Nine quantum particles joined as a tree with four leaves: bounds from springs

Nine distinguishable particles of mass 1 move in the three-dimensional continuum at zero total momentum. They are bonded along 12, 13, 25, 27, 29, 34, 56, 78, and H = Σpᵢ²/2mᵢ + Σ_bonds v(r), with ħ = 1. Bound the ground-state energy E for v = ln r and v = r.

Bounds are rounded outwards (lower ones down, upper ones up), and the constants in their formulas in the safe direction. Percentages come from the printed numbers.

If the kinetic energy is at least Σap², with each p conjugate to its bond, then E is at least the sum of the lowest levels e(a) of ap² + v. The naive split divides each particle's 1/2m equally among its bonds. Any springs kr²/2 on the bonds give a split that wastes nothing: if their ground state has ⟨r²⟩ = (3/2)D on a bond, then a = kD²/2 and p = Σₗ⟨rₗ·r⟩pₗ/⟨r²⟩ (optimized Hall–Post). In the tables D, a and e are rounded down in turn, and sums count each bond of a row. For k = 1 the normal modes' z = ω² solve (z² − 3z + 1)(z⁶ − 13z⁵ + 62z⁴ − 137z³ + 144z² − 65z + 9) = 0, and are 0.240, 0.382, 0.720, 1.42, 2.20, 2.62, 3.17, 5.24, so Σω = ΣD ≈ 10.32.
bonds | naive a | D | a
12 | 1/4 + 1/8 = 3/8 | 1.214750 | 0.737808
13 | 1/4 + 1/4 = 1/2 | 1.286521 | 0.827568
25, 27 | 1/8 + 1/4 = 3/8 | 1.227709 | 0.753634
29 | 1/8 + 1/2 = 5/8 | 1.301775 | 0.847309
34 | 1/4 + 1/2 = 3/4 | 1.357170 | 0.920955
56, 78 | 1/4 + 1/2 = 3/4 | 1.353196 | 0.915569

For v = ln r, scaling gives e(a) ≥ 1.04433 + (ln a)/2. The best springs obey k ∝ 1/D, solved by iteration (0.09 s) and rounded.
bond | naive e | e at k = 1 | tuned k | D | a | e
12 | 0.5539 | 0.89229 | 1 | 1.22261 | 0.74738 | 0.89873
13 | 0.6977 | 0.94969 | 0.9 | 1.35426 | 0.82530 | 0.94832
25 (×2) | 0.5539 | 0.90290 | 0.98 | 1.24749 | 0.76255 | 0.90878
29 | 0.8093 | 0.96148 | 0.89 | 1.37477 | 0.84104 | 0.95777
34 | 0.9004 | 1.00315 | 0.82 | 1.49482 | 0.91613 | 1.00053
56 (×2) | 0.9004 | 1.00022 | 0.82 | 1.48707 | 0.90666 | 0.99533
Summing over bonds gives E ≥ 5.8699 (naive), 7.61285 (k = 1) and 7.61357 (tuned k). Parabolas α + 0.298 kr²/2 that touch v lie above it, so envelope theory gives Σα + (3/2)Σω ≤ 1.2715 + 14.6621 × √0.298, and E ≤ 9.2755. A Gaussian with variances sD has ⟨H⟩ ≤ 3.6656/s + 4 ln s + 4.1488, so E ≤ 7.7996 at s = 0.916. Write it as exp(−ρ²/4s). Any function of this hyperradius ρ sees at most −0.61094∇² + 8 ln ρ − 8.3944 in 24 dimensions, the operator that reproduces those terms, so E ≤ 7.7718. On a tree, a product of two-body ground states has no cross terms, so E ≤ 8 e(1) ≤ 8.3548, as e(1) ≤ 1.04434.
Thus 7.61357 ≤ E ≤ 7.7718. Relative to ⟨T⟩ = 4, the three splits fall short by 48%, 4.0% and 4.0%, and the envelope misses by 38%. Tuning the springs closes under 1% of the gap left at k = 1.

For v = r, scaling gives e(a) ≥ 2.3381 a^(1/3). The best springs obey k ∝ 1/√D, solved by iteration (0.08 s) and rounded.
bond | naive e | e at k = 1 | tuned k | D | a | e
12 | 1.686 | 2.11273 | 1 | 1.217818 | 0.741540 | 2.11628
13 | 1.855 | 2.19515 | 0.96 | 1.312241 | 0.826548 | 2.19424
25 (×2) | 1.686 | 2.12773 | 0.99 | 1.236373 | 0.756666 | 2.13057
29 | 1.999 | 2.21246 | 0.96 | 1.327006 | 0.845253 | 2.21067
34 | 2.124 | 2.27479 | 0.93 | 1.406067 | 0.919316 | 2.27344
56 (×2) | 2.124 | 2.27035 | 0.93 | 1.400846 | 0.912501 | 2.26781
Summing over bonds gives E ≥ 15.284 (naive), 17.59129 (k = 1) and 17.59139 (tuned k). Parabolas α + 0.671 kr²/2 that touch v lie above it, so envelope theory gives Σα + (3/2)Σω ≤ 6.207 + 15.170 × √0.671, and E ≤ 18.634. A Gaussian with variances sD has ⟨H⟩ ≤ 3.7923/s + 14.646 √s, so E ≤ 17.643 at s = 0.645. Functions of its hyperradius see at most −0.63205∇² + 3.0209 ρ in 24 dimensions, so E ≤ 17.634. On a tree, a product of two-body ground states has no cross terms, so E ≤ 8 e(1) ≤ 18.705, as e(1) ≤ 2.33811.
Thus 17.59139 ≤ E ≤ 17.634. Relative to the best upper bound, the three splits fall short by 13%, 0.24% and 0.24%, and the envelope misses by 5.7%. Tuning the springs closes under 1% of the gap left at k = 1.